A quantum dot of 16 unit cubes in three layers

Layer 1:
· · · ·
A B C ·
D E F ·

Layer 2:
· G · ·
H I J K
L M N O

Layer 3:
· · · ·
· · · ·
· P · ·

Layers are stacked along z, with x to the right and y up the page. Bound the lowest eigenvalue λ of the continuum −∇² in the union of A to P, with ψ = 0 on its surface. How is the kinetic energy shared between the directions?

Bounds, including the ranges in percent, are rounded outwards (lower ones down, upper ones up). Gaps and those ranges come from the printed bounds.

Enlarging the dot lowers λ, so the enclosing 4×3×3 box gives λ ≥ π²(1/16 + 1/9 + 1/9) ≥ 2.810. The ball of the same volume 16, with a radius just under 1.5632, lies lower too (Faber–Krahn), so λ ≥ π²/1.5632² ≥ 4.038. Along a wall-to-wall chord of length ℓ, the kinetic energy is at least π²/ℓ² per unit probability. Summed over the axis-parallel chords through a point, 1/ℓ² is 1/16 + 1/9 + 1/9 = 41/144 in M; 1/16 + 1/9 + 1/4 = 61/144 in I; 1/9 + 1/9 + 1/4 = 17/36 in E; 1/16 + 1/4 + 1/4 = 9/16 in H, J, L and N; 1/9 + 1/4 + 1/4 = 11/18 in A, B, C, D and F; 1/16 + 1/4 + 1 = 21/16 in K and O; and no less in G and P. So λ ≥ 41π²/144 ≥ 2.810.

A plane section, which costs at least its own lowest level (certified separately), can replace two of the chords. Each cube then pays for its section and for the chord normal to it.

normal | sections and their lower bounds | a cheapest cube | λ ≥
x | BEGIMP 4.47; ADHL, CFJN 4.93; KO 12.33 | I: 4.47 + π²/16 | 5.08
y | DEFLMNOP 3.20; ABCHIJK 3.49; G 19.73 | M: 3.20 + π²/9 | 4.29
z | GHIJKLMNO 2.88; ABCDEF 3.56; P 19.73 | M: 2.88 + π²/9 | 3.97

The inscribed 3×2×2 box ABCDEFHIJLMN gives λ ≤ 11π²/18 ≤ 6.032. A better trial state mixes the normalized ground states of four boxes, each extended by zero: u₁ on ABCDEFHIJLMN (3×2×2, level 6.032), u₂ on HIJKLMNO (4×2×1, level 12.96), u₃ on EMP (1×1×3, level 20.84) and u₄ on GIM (1×3×1, level 20.84). Where they overlap, (∫uᵢuⱼ, ∫∇uᵢ·∇uⱼ) is (0.534, 2.97) for u₁u₂; (0.348, 1.63) for u₁u₃ and u₁u₄; (0.249, 1.05) for u₂u₃; (0.469, 5.45) for u₂u₄; (0.256, 3.10) for u₃u₄. These are rounded to the safe side, and ψ = 100u₁ + 3u₂ + 3u₃ + 2u₄ has ∫ψ² ≥ 10703.582 and ∫|∇ψ|² ≤ 64241.06, so λ ≤ 6.002.

Hersch's method gives each shared face its own number p, and adds p∫ψ² over that face to the energy on one side and −p∫ψ² on the other, which changes nothing in total. Each cube then separates into intervals with these Robin coefficients at their ends (∞ at walls), and λ is at least the lowest cube's level. The table gives each interval's two coefficients and its ground state, with rounded constants and coordinates measured within the cube, and adds up the exact levels, each rounded down.

cube | x ends: ground state | y | z | level ≥
A | (∞, −0.69): sin(0.935x) | (0.05, ∞): sin(1.60(1−y)) | (∞, −0.12): sin(1.49z) | 0.87 + 2.56 + 2.22 = 5.65
B | (0.69, 0.5): cos(1.04x − 0.59) | (0.11, ∞): sin(1.64(1−y)) | (∞, −0.27): sin(1.38z) | 1.07 + 2.68 + 1.89 = 5.64
C | (−0.5, ∞): sin(1.17(1−x)) | (0.03, ∞): sin(1.59(1−y)) | (∞, −0.33): sin(1.33z) | 1.35 + 2.52 + 1.76 = 5.63
D | (∞, −0.61): sin(1.04x) | (∞, −0.05): sin(1.54y) | (∞, −0.13): sin(1.48z) | 1.08 + 2.36 + 2.20 = 5.64
E | (0.61, 0.44): cos(0.979x − 0.56) | (∞, −0.11): sin(1.50y) | (∞, −0.01): sin(1.56z) | 0.95 + 2.24 + 2.44 = 5.63
F | (−0.44, ∞): sin(1.23(1−x)) | (∞, −0.03): sin(1.55y) | (∞, −0.34): sin(1.32z) | 1.50 + 2.40 + 1.73 = 5.63
G | (∞, ∞): sin(πx) | (−3.75, ∞): sinh(3.75(1−y)) | (∞, ∞): sin(πz) | 9.86 − 14.04 + 9.86 = 5.68
H | (∞, −0.86): sin(0.639x) | (0.04, ∞): sin(1.60(1−y)) | (0.12, ∞): sin(1.64(1−z)) | 0.40 + 2.54 + 2.70 = 5.64
I | (0.86, 0.71): cos(1.18x − 0.63) | (−0.16, 3.75): sin(1.14(1−y) + 0.29) | (0.27, ∞): sin(1.73(1−z)) | 1.38 + 1.29 + 2.97 = 5.64
J | (−0.71, 2.61): sin(0.169(1−x) + 0.065) | (0.04, ∞): sin(1.60(1−y)) | (0.33, ∞): sin(1.76(1−z)) | 0.02 + 2.54 + 3.08 = 5.64
K | (−2.61, ∞): sinh(2.58(1−x)) | (−0.01, ∞): sin(1.56(1−y)) | (∞, ∞): sin(πz) | −6.66 + 2.44 + 9.86 = 5.64
L | (∞, −0.81): sin(0.741x) | (∞, −0.04): sin(1.54y) | (0.13, ∞): sin(1.65(1−z)) | 0.54 + 2.38 + 2.72 = 5.64
M | (0.81, 0.65): cos(1.14x − 0.62) | (∞, 0.16): sin(1.67y) | (0.01, 3.75): sin(1.26(1−z) + 0.32) | 1.29 + 2.77 + 1.57 = 5.63
N | (−0.65, 2.61): sin(0.398(1−x) + 0.15) | (∞, −0.04): sin(1.54y) | (0.34, ∞): sin(1.76(1−z)) | 0.15 + 2.38 + 3.10 = 5.63
O | (−2.61, ∞): sinh(2.58(1−x)) | (∞, 0.01): sin(1.58y) | (∞, ∞): sin(πz) | −6.66 + 2.48 + 9.86 = 5.68
P | (∞, ∞): sin(πx) | (∞, ∞): sin(πy) | (−3.75, ∞): sinh(3.75(1−z)) | 9.86 + 9.86 − 14.04 = 5.68

Hence λ ≥ 5.63, set by C, E, F, M and N, which beats the planes' 5.08. Subdividing tightens this. Each row below uses the optimal p on its grid for the lower bound, and Rayleigh–Ritz with piecewise triquadratic functions for the upper one. Graded parts grow as 1:3:5 from both ends.

parts per side | numbers p | functions | lower | upper | gap/upper | time
1 | 25 | 55 | 5.65 | 5.89 | 4.1% | 10 ms
2 equal | 292 | 695 | 5.69 | 5.83 | 2.4% | 50 ms
4 equal | 2704 | 6799 | 5.749 | 5.811 | 1.1% | 0.7 s
4 graded | 2704 | 6799 | 5.767 | 5.807 | 0.69% | 0.8 s
6 graded | 9540 | 24455 | 5.783 | 5.804 | 0.36% | 9.2 s

Let T be the ground state's kinetic energy along one axis. Multiplying that term by t is the same as dividing lengths along the axis by √t, and the new level is at most 5.804 + (t − 1)T.

axis | t | lower | upper | hence
x | 0.64 | 5.384 | 5.424 | T ≤ 1.17
x | 1.44 | 6.214 | 6.258 | T ≥ 0.931
y | 0.64 | 4.915 | 4.949 | T ≤ 2.47
y | 1.44 | 6.787 | 6.837 | T ≥ 2.23
z | 0.64 | 4.895 | 4.931 | T ≤ 2.53
z | 1.44 | 6.802 | 6.851 | T ≥ 2.26

With 5.783 ≤ λ ≤ 5.804, T is 16% to 21% of λ along x (the best trial state has 18.0%), 38% to 43% of λ along y (the best trial state has 40.7%) and 38% to 44% of λ along z (the best trial state has 41.3%).